15 particles with the Coulomb repulsion 1/r in a periodic 2D cell

15 identical classical particles lie in a periodic cell of area 15, which is a square. They and their images interact by v(r) = 1/r, in a uniform neutralizing background. Enclose e₀, the least value of the energy per particle e.

Bounds, including those on the frustration, are rounded outwards (lower ones down, upper ones up) after allowing for numerical error, which can move even a round value. Gaps come from the printed bounds.

The edges are 3.873, 3.873, and the wave exp(2πik·x) with indices (n₁ n₂) has k² = q/15, where q = n₁² + n₂². Take Ewald's split v = s + w with s = erfc(√π r)/r, and let a hat denote the Fourier transform. Then e = b + ½ Σ s(r) + ½ Σ m ŵ(k). The first sum is over a particle's partners and images, averaged over particles, and the second over k ≠ 0, with m = |Σ exp(2πik·x)|²/225. The constant is b = [−ŝ(0) − w(0)]/2 = −2. Both sums are nonnegative, so e₀ ≥ −2.0001.

A Bravais lattice fits if its reciprocal basis has integer indices with determinant ±15. The best found are:
basis | q | first three r (partners) | ½ Σ s | ½ Σ m ŵ | e, at most
(1 4) (4 1) | 17, 17 | 1.065 (4), 1.095 (2), 1.826 (2) | 0.019827833 | 0.019827833 | −1.960344334
(2 −3) (3 3) | 13, 18 | 0.931 (2), 1.095 (2), 1.291 (2) | 0.0276 | 0.0276 | −1.9448
(1 3) (5 0) | 10, 25 | 0.816 (2), 1.291 (4), 1.633 (2) | 0.0518 | 0.0518 | −1.8964
(3 0) (1 5) | 9, 26 | 0.775 (2), 1.317 (2), 1.39 (2) | 0.06854 | 0.06854 | −1.8629
None of 304 numerical descents beats the first.

Following Delsarte and Yudin, move a function g(x) = Σ g_k cos(2πk·x)/15 from the first sum to the second. Both stay nonnegative if g lies below s summed over images and g_k ≥ −ŵ(k), and the bound rises by [g₀ − g(0)]/2. Linear programs find g, and Taylor bounds on boxes prove the inequality. Gaps are relative to the 0.0397 between b and the upper bound. Unused waves have g_k = 0, so their ½ Σ m ŵ is dropped, which is listed for the best trial on the same scale. The relaxed (dual) optimum can give an unused wave an impossible m ≤ −0.002, and the first with k² < 5.5 is named.
q up to | waves | lower bound | gap | dropped | violated | seconds
5 | 20 | −1.9883 | 70% | 50% | m(2 2) = −0.60 | 0.2
10 | 36 | −1.9809 | 52% | 50% | m(3 2) = −0.051 | 0.2
16 | 48 | −1.9806 | 51% | 50% | m(4 3) = −0.17 | 0.2
32 | 100 | −1.960469 | 0.31% | under 0.1% | m(5 3) = −0.10 | 0.7 (second of two passes)
50 | 160 | −1.96034712 | 0.0070% | under 0.1% | – | 0.3 (second of two passes)
74 | 240 | −1.960344400 | 0.00017% | under 0.1% | – | 0.1 (second of two passes)
So −1.960344400 ≤ e₀ ≤ −1.960344334. The smallest gaps also reflect the solver's tolerance, which tightens from row to row.

Some waves of the best certificate, with m averaged over those related by symmetry (uncertified; 0 means zero within the solvers' tolerance):
indices | number | q | k | ŵ | ŵ + g_k | m, relaxed | m, trial
(1 0) | 4 | 1 | 0.258 | 2.00 | 1.98 | 0 | 0
(1 1) | 4 | 2 | 0.365 | 0.986 | 0.955 | 0 | 0
(2 0) | 4 | 4 | 0.516 | 0.379 | 0.339 | 0 | 0
(2 1) | 8 | 5 | 0.577 | 0.256 | 0.214 | 0 | 0
(2 2) | 4 | 8 | 0.730 | 0.0920 | 0.0542 | 0 | 0
(3 0) | 4 | 9 | 0.775 | 0.0674 | 0.0326 | 0 | 0
(3 1) | 8 | 10 | 0.816 | 0.0498 | 0.0174 | 0 | 0
(3 2) | 8 | 13 | 0.931 | 0.0211 | 4.0×10⁻⁶ | 0 | 0
(4 0) | 4 | 16 | 1.033 | 0.00932 | 2.1×10⁻⁶ | 0 | 0
(4 1) | 8 | 17 | 1.065 | 0.00716 | 0 | 0.50 | 0.50
(3 3) | 4 | 18 | 1.095 | 0.00551 | 0 | 0.50 | 0.50
(4 2) | 8 | 20 | 1.155 | 0.00329 | 9.1×10⁻⁷ | 0 | 0
(4 3) | 8 | 25 | 1.291 | 0.000939 | 0.0016 | 0 | 0
(5 0) | 4 | 25 | 1.291 | 0.000939 | 0.0027 | 0 | 0
(5 1) | 8 | 26 | 1.317 | 0.000734 | 0.0032 | 0 | 0

The infinite triangular crystal has e = −1.960515789. This cell provably frustrates it, by between 0.000171 and 0.000172 per particle.